The Neumann gap of a polyomino of 18 squares

· · · · A B ·
· · · C D E ·
· · F G H I ·
· J K L M N O
P Q R · · · ·

With ∂ψ/∂n = 0 on the boundary of these 18 unit squares, the continuum −∇² has λ₁ = 0. Bound λ₂. How good are the upper bounds from its area and moments?

Bounds are rounded outwards (lower ones down, upper ones up). Widths and ratios come from the printed bounds.

Let m be the mean of ψ on a square. Over adjacent pairs, Σ(m − m′)² ≤ ∫|∇ψ|², and the variance within the squares is at most ∫|∇ψ|²/π². Adding the variances between and within them gives 1/λ₂ ≤ 1/a + 1/π², where a is the gap of the squares' graph Laplacian.

Dropping BE, DH, EI, KL, LM, MN and QR leaves a tree. Join every pair of squares by its path. By Cauchy–Schwarz, 18/a is at most the largest total length of the paths through one link.

link | smaller side | sizes | each side's summed distances to it | total length
FG | FJKPQR | 6, 12 | 12, 26 | 6×12 + 12×12 + 6×26 = 372
FK | JKPQR | 5, 13 | 7, 38 | 5×13 + 13×7 + 5×38 = 346
CG | ABCDE | 5, 13 | 8, 31 | 5×13 + 13×8 + 5×31 = 324
GH | HIMNO | 5, 13 | 7, 32 | 5×13 + 13×7 + 5×32 = 316
CD | ABDE | 4, 14 | 4, 44 | 4×14 + 14×4 + 4×44 = 288
JK | JPQ | 3, 15 | 3, 52 | 3×15 + 15×3 + 3×52 = 246
HI | INO | 3, 15 | 3, 46 | 3×15 + 15×3 + 3×46 = 228
JQ | PQ | 2, 16 | 1, 67 | 2×16 + 16×1 + 2×67 = 182
IN | NO | 2, 16 | 1, 61 | 2×16 + 16×1 + 2×61 = 170
AD | AB | 2, 16 | 1, 59 | 2×16 + 16×1 + 2×59 = 166
PQ | P | 1, 17 | 0, 83 | 17 + 83 = 100
NO | O | 1, 17 | 0, 77 | 17 + 77 = 94
AB | B | 1, 17 | 0, 75 | 17 + 75 = 92
DE | E | 1, 17 | 0, 61 | 17 + 61 = 78
KR | R | 1, 17 | 0, 57 | 17 + 57 = 74
HM | M | 1, 17 | 0, 51 | 17 + 51 = 68
GL | L | 1, 17 | 0, 43 | 17 + 43 = 60

So a ≥ 3/62 and λ₂ ≥ 0.0481. The full Laplacian has the diagonal (2, 2, 2, 4, 3, 2, 4, 4, 3, 2, 4, 3, 3, 3, 1, 1, 3, 2). With 0.166 taken off it, the pivots are 1.83, 1.29, 1.83, 2.51, 1.25, 1.83, 2.55, 2.46, 0.991, 1.83, 2.53, 1.38, −0.0032, 1742, 0.833, 0.834, 0.981, 0.0045. Only M's is negative, so a > 0.166 and λ₂ ≥ 0.163. From above, try a bilinear ψ with these corner values:

  ·   ·   ·   · −10 −11 −11   ·
  ·   ·   ·  −5  −8 −10 −11   ·
  ·   ·   5   0  −5  −8 −10   ·
  ·  15  10   4  −2  −7 −10 −11
 21  18  14   9  −1  −7 −10 −11
 21  19  16  14   ·   ·   ·   ·

Summed from A to R, ∫|∇ψ|² = (28 + 4 + 196 + 76 + 28 + 304 + 256 + 124 + 40 + 196 + 304 + 454 + 184 + 54 + 6 + 40 + 88 + 156)/6 = 423, ∫ψ² = (3436 + 4162 + 826 + 2200 + 3436 + 964 + 148 + 1150 + 2776 + 7408 + 3232 + 448 + 742 + 2628 + 3972 + 14062 + 10144 + 6396)/36 = 3785/2 and ∫ψ = −1/4. Without its mean, ψ gives λ₂ ≤ 0.224. On triangles of diameter h, Crouzeix–Raviart elements with Liu's correction, and conforming linear ones, give these lower and upper bounds:

h | edges | lower | upper | width/upper | time
1 | 120 | 0.181 | 0.223 | 19% | 10 ms
1/2 | 456 | 0.191 | 0.208 | 8.2% | 20 ms
1/4 | 1776 | 0.1958 | 0.2020 | 3.1% | 50 ms
1/8 | 7008 | 0.1976 | 0.2000 | 1.2% | 0.4 s (also bounding λ₃ to λ₆)

From the picture's lower left corner, the centroid is (34/9, 20/9), the variances of x and y are 221/81 and 131/81, and their covariance is 349/324. So 3x + 2y, less its mean, gives λ₂ ≤ 0.296, which is 1.5 times the table's 0.2000. The disc of equal area (Szegő–Weinberger) gives 1.8412²π/18 ≤ 0.592, or 3.0 times.